Ground-state energy of a 1:2:1 mixture of point ions with Z = 2, 3 and 4 in 3 dimensions

Classical point ions of the species P, Q and R, with charges Z = 2, 3 and 4, fill space in the proportions 1:2:1. The pair energy is Z_i Z_j/r. A rigid background of charge density −1 neutralizes them, so a formula unit takes the volume 12. Bound E₀, the infimum of the energy per formula unit PQ₂R over all periodic arrangements, with any cell.

Bounds are rounded outwards (lower ones down, upper ones up). Gaps and other differences come from the printed bounds.

Spread each charge over a ball of radius a. That can only lower the repulsions, and the smeared system's field energy is nonnegative. Undoing the self-energy and the change in the background's attraction leaves −3Z²/(5a) − 2πZa²/5 per particle (Onsager, Lieb and Narnhofer). With one radius for all, the best volume is ΣZ²/ΣZ = 38/12, so a = 0.9110 and E₀ ≥ −37.543 (bounds use the unrounded a). It's better to let each cover just the background that it neutralizes, which gives −0.9Z²/a:
species | a | bound per particle | number
P | 0.78159 | −4.60598 | 1
Q | 0.89470 | −9.05332 | 2
R | 0.98475 | −14.62308 | 1
The sum is E₀ ≥ −37.336.

Neutral crystals can coexist as thick slabs, and their energies add. The table gives Ewald energies per particle. It has the pure crystals and the best compounds tried (overall or for this composition), whose free parameters are tuned within a range.
formula | structure type | if unmixed | change | value, at most
P | bcc | – | – | −4.585146
Q | bcc | – | – | −9.012363
R | bcc | – | – | −14.556933
PQ | CsCl | −6.798755 | −0.00077 | −6.799525
PR | CsCl | −9.571040 | −0.0014 | −9.572414
QR | CsCl | −11.784648 | −0.00079 | −11.785434
PQ₂ | MoSi₂ (c/a = 3.23) | −7.536624 | −0.00036 | −7.536982
PR₂ | MoSi₂ (c/a = 3.38) | −11.233004 | −0.0012 | −11.234199
P₂Q | MgCu₂ | −6.060885 | −0.0016 | −6.062533
P₂R | MgCu₂ | −7.909075 | −0.017 | −7.925669
PQ₂R | Heusler | −9.291701 | 0.039 | −9.252793
The lowest combination with the right composition is (3/2) Q + (1/2) QR + (1/2) P₂R, with E ≤ −37.1924. Here QR is Pm-3m with a = 1.913, Q at (0, 0, 0), R at (1/2, 1/2, 1/2). Here P₂R is Fd-3m (origin choice 1) with a = 4.000, R at (0, 0, 0), P at (5/8, 5/8, 5/8). This state is 0.1436 above the better smearing bound. Overlaps account (from unrounded values) for 1.4% (P–P), 0.8% (P–R), 13.8% (Q–Q), 10.9% (Q–R) and 3.7% (R–R), and field energy for the rest.

More generally, replace each pair energy by a smooth h_ij(r) that is no larger. If the matrix of Fourier transforms ĥ_ij(k) is positive semidefinite, the sum of h over all pairs and self-pairs is a sum of squares over k, so keeping k = 0 alone gives E₀ ≥ [Σ n_i n_j ∫(h_ij − v_ij)/12 − Σ n_i h_ii(0)]/2, where n = 1, 2, 1 and v_ij is the true pair energy. A semidefinite program takes h_ij as a Gaussian-smoothed pair energy plus a polynomial in r² times a Gaussian, and interval arithmetic verifies it. Its dual is the relaxed optimum, a set of neighbour shells (uncertified, and counted only above 0.02 neighbours) that no crystal need have. The uniform balls aren't among these functions, which is why a low degree can do worse. The table has the nearest shell of the pairs with R. Gaps are relative to the size of the upper bound.
method | R around P | R around Q | R around R | lower bound | gap | seconds (per Gaussian width)
one radius | – | – | – | −37.543 | 0.94% | –
own radii | – | – | – | −37.336 | 0.39% | –
degree 3 | 1.56 at 1.68 | 2.68 at 1.77 | 10.2 at 1.88 | −37.387 | 0.52% | 1.2
degree 7 | 2.34 at 1.63 | 2.81 at 1.74 | 7.03 at 1.83 | −37.2806 | 0.24% | 1.9
degree 15 | 4.39 at 1.63 | 4.26 at 1.73 | 2.54 at 1.82 | −37.2696 | 0.21% | 3.4
degree 25 | 4.9 at 1.63 | 3.87 at 1.73 | 2.84 at 1.82 | −37.2693 | 0.21% | 8.7
So −37.2693 ≤ E₀ ≤ −37.1924. For comparison, Q has 8 Q around Q at 1.57; QR has 6 Q around Q at 1.91, 8 R around Q at 1.66 and 6 R around R at 1.91; P₂R has 6 P around P at 1.41, 6 R around P at 1.66 and 4 R around R at 1.73.

Do the species mix? For one species with Z = 1 at density 1, the same method proves an energy ε of at least −1.448107 per particle. By scaling, a fully separated state, whatever its crystals, has E ≥ Σ n Z^(5/3) ε ≥ −37.2666, and the pure crystals above give E ≤ −37.1668. No trial state here is below −37.2666, so the bounds only show that mixing saves at most 0.1025 per formula unit.